A particle in a convex heptagon

The vertices are A(0, 0), B(3, 0), C(6, 1), D(8, 3), E(5, 4), F(4, 4) and G(1, 3). Bound the lowest eigenvalue λ of the continuum −∇² with hard walls.

Bounds are rounded outwards (lower ones down, upper ones up), and mean energies are rounded up. Gaps and errors come from the printed bounds.

Each side has a linear function d that vanishes on it, and a point's distance from it is d/|∇d|.

side | function | length | value at (3, 2) | length/distance
AB | d₁ = y | 3 | 2 | 3/2
BC | d₂ = 3y + 3 − x | √10 | 6 | 5/3
CD | d₃ = y + 5 − x | 2√2 | 4 | 1
DE | d₄ = 17 − x − 3y | √10 | 8 | 5/4
EF | d₅ = 4 − y | 1 | 2 | 1/2
FG | d₆ = x + 8 − 3y | √10 | 5 | 2
GA | d₇ = 3x − y | √10 | 7 | 10/7

The area is S = 21, the perimeter P = 19.478, and the last column adds up to Q = 9.3452. As d₂ + d₆ = 11, the inradius is R ≤ 11/(√10 + √10) ≤ 1.740. With j = 2.4048255… the first zero of J₀, the classical inequalities for convex regions give:

name | inequality | bound
Hersch | λ ≥ (π/2R)² | 0.8149
Makai | λ ≥ (πP/4S)² | 0.5306
Faber–Krahn | λ ≥ πj²/S | 0.8651
Pólya–Szegő | λ ≤ j²Q/2S | 1.287
Pólya | λ ≤ (πP/2S)² | 2.123

Next, |∇ψ|² = (3/16)(∂xψ − 2∂yψ)² + (1/4)(∂xψ)² + (1/16)(3∂xψ + 2∂yψ)². The longest chords in these directions are (11/7)×(1, −2) (between F and (39/7, 6/7)), 7×(1, 0) (between G and D) and (17/9)×(3, 2) (between A and (17/3, 34/9)). On a chord t×v, the squared derivative along v costs at least π²/t², so λ ≥ π²(147/1936 + 1/196 + 81/4624) ≥ 0.9726.

Barta's bound is the infimum of −∇²φ/φ for a positive φ. With φ = d₁^0.7 d₂^0.3 d₃^0.7 d₄^0.5 d₅^0.4 d₆^0.4 d₇^0.8 that ratio is

0.21/d₁² + 2.1/d₂² + 0.42/d₃² + 2.5/d₄² + 0.24/d₅² + 2.4/d₆² + 1.6/d₇² − 1.26/(d₁d₂) − 0.98/(d₁d₃) + 2.1/(d₁d₄) + 0.56/(d₁d₅) + 1.68/(d₁d₆) + 1.12/(d₁d₇) − 1.68/(d₂d₃) + 2.4/(d₂d₄) + 0.72/(d₂d₅) + 2.4/(d₂d₆) + 2.88/(d₂d₇) + 1.4/(d₃d₄) + 0.56/(d₃d₅) + 2.24/(d₃d₆) + 4.48/(d₃d₇) − 1.2/(d₄d₅) − 3.2/(d₄d₆) − 0.96/(d₅d₆) − 0.64/(d₅d₇) − 3.84/(d₆d₇).

Exact Bernstein coefficients on 31 triangles show it to be at least 0.815. At (3.4, 2.1), where d = (2.1, 5.9, 3.7, 7.3, 1.9, 5.1, 8.1), it is 0.8175. This bound is below Faber–Krahn's.

Crouzeix–Raviart elements prove λ₂ ≥ 1.93, so Temple's bound is mean − variance/(1.93 − mean). The trial states are d₁d₂d₃d₄d₅d₆d₇ times a polynomial. The mean energy and variance below belong to the polynomial that is best for Temple, and Rayleigh's upper bound has its own.

degree | terms | mean | variance | Temple | Rayleigh | gap/Rayleigh | time
0 | 1 | 1.344 | 1.84 | no bound | 1.344 | – | 6 ms
1 | 3 | 1.315 | 1.80 | no bound | 1.311 | – | 7 ms
2 | 6 | 1.215 | 1.29 | no bound | 1.177 | – | 9 ms
4 | 15 | 1.212 | 0.916 | no bound | 1.141 | – | 20 ms
6 | 28 | 1.217 | 0.701 | 0.233 | 1.129 | 79% | 40 ms
8 | 45 | 1.219 | 0.597 | 0.379 | 1.1233 | 66% | 60 ms

Lehmann–Goerisch with 926 quintic finite-element functions gives 1.118114 ≤ λ ≤ 1.118116. Measured from the latter, Temple's error at degree 8 is about 140 times Rayleigh's. At F, with 161.6°, ψ grows as r^1.11, but these polynomials as r².